The occupation of 4π in thiocyanate from density matrices under an energy cap

Thiocyanate, NCS⁻, is linear, in the order N–C–S along z. It has N–C = 1.18 Å and C–S = 1.66 Å. Ĥ is the Coulomb Hamiltonian of 10 electrons (20 more are frozen) in 9 orbitals: 9σ² 2π⁴ 3π⁴ of Hartree–Fock (RHF) in aug-cc-pVDZ, and the 4 virtual combinations closest to the STO-3G space. Its rounded integrals define a finite-basis problem, not the continuum one. Energies are in mEh, with totals counted from E(RHF) = −489.914 Eh. The Fock levels are 9σ −335 (56% on N), 2π −302 (46% on C), 3π −141 (76% on S), 4π 524 (54% on C), 10σ 611 (55% on S) and 11σ 1353 (52% on C). Percentages are uncertified weights of orbitals on atoms and, below, of vectors in excitations i → a of the RHF determinant (only the largest are listed).

ψ is the lowest of 1386 ¹A₁ states (in C₂v), and A is the occupation of 4π, the number of electrons in that shell. Operators are projected on these states. Enclose ⟨A⟩ in ψ by semidefinite programs over the 504 elements of the one- and two-electron density matrices, given the electron number N, the spin S and an upper bound U on the energy. Bounds are rounded outwards. Widths are taken from the printed bounds; other table entries, intermediate steps and diagnostics use unrounded values.

The one-electron matrix of A has the rounded eigenvalues 0 (×7), 1 (×2). Filling the unrounded ones from either end with 5 pairs gives A₋ = 0 ≤ A ≤ A₊ = 4. Every state has ⟨O†O⟩ ≥ 0 for O ~ aa (D), a†a† (Q) and a†a (G), and ⟨O†O + OO†⟩ ≥ 0 for aaa (T1) and a†aa (T2). For O ~ a†a that keep its spin and spatial symmetry, the eigenstate ψ also obeys 9 Brillouin equations ⟨[Ĥ, O]⟩ = 0 (B) and, being the lowest, stability, ⟨[O†, [Ĥ, O]]⟩ ≥ 0 (St). So ⟨A⟩ lies between the extremes of A over all density matrices that pass these tests and have ⟨Ĥ⟩ ≤ U; no gap is needed. With U = −89.91, from full CI, verified dual solutions give these intervals, whose widths are in units of 0.110, the distance from RHF's 0 to the uncertified true 0.110:
conditions | largest block | seconds | energy ≥ | ⟨A⟩ | width
D and occupations ≤ 2 | 18 | 0.55 | −4690 | [A₋, A₊] | 36
DQ | 18 | 0.80 | −523 | [0.00, 2.56] | 23
DQG | 27 | 2.0 | −98.0 | [0.05, 0.22] | 1.5
DQG + B | 27 | 2.1 | −98.0 | [0.05, 0.22] | 1.5
DQG + T1 + T2 | 189 | 80 | −90.63 | [0.092, 0.138] | 0.42
DQG + T1 + T2 + B | 189 | 82 | −90.63 | [0.092, 0.138] | 0.42

B removes under 3% of the DQG width. It cannot raise the energy bound, since the relaxed set is closed under orbital rotations. T1 and T2 take the distance from that bound to U from 8.09 to 0.72, for which a square-root law predicts a width of 0.17×√(0.72/8.09) ≈ 0.051; it is 0.046. Keeping occupations between 0 and 2, DQG + B gives [0.04, 0.27] without D, [0.04, 0.31] without Q and [0.00, 2.54] without G.

On states of this N and S, with the squares O†O sorted by O's spin, the DQG certificates read, with rounded multipliers, A − 0.05 ⪰ 0.00327(U − Ĥ) + squares, whose mean in ψ includes 62% from singlet G, 18% from triplet G and 10% from singlet Q; and 0.22 − A ⪰ 0.00688(U − Ĥ) + squares, whose mean in ψ includes 62% from singlet G, 13% from singlet Q and 12% from triplet G. DQG's extreme one-electron density matrices (uncertified) differ most in:
element | of A | at the minimum | in ψ | at the maximum
4π (one orbital) | 1 | 0.027 | 0.055 | 0.109
2π (one orbital) | 0 | 1.979 | 1.963 | 1.933
3π (one orbital) | 0 | 1.988 | 1.981 | 1.957
2π–3π | 0 | 0.009 | 0.020 | 0.039
The minimum has |⟨[Ĥ, O]⟩| = 7.6 for the rotation of 2π into 4π, and a violated doublet T2 condition, led by a†(4π) a(4π) a(2π). The maximum has |⟨[Ĥ, O]⟩| = 8.2 for the rotation of 2π into 4π, and a violated doublet T2 condition, led by a†(2π) a(4π) a(3π).

Looser caps give these intervals, beside the extremes over genuine states under the same cap:
cap U | all ¹A₁ states (uncertified) | DQG | DQG + B | DQG + B + St
none | – | [A₋, A₊] | [A₋, A₊] | [A₋, 3.54]
0 (RHF) | [0.00, 0.52] | [A₋, 0.59] | [A₋, 0.59] | [A₋, 0.59]
−84.8 (CISD) | [0.06, 0.18] | [0.04, 0.25] | [0.04, 0.25] | [0.04, 0.25]
−89.91 (full CI) | [0.1077, 0.1132] | [0.05, 0.22] | [0.05, 0.22] | [0.05, 0.22]

With no cap, B and St leave 88% of DQG's interval, and B alone 100%.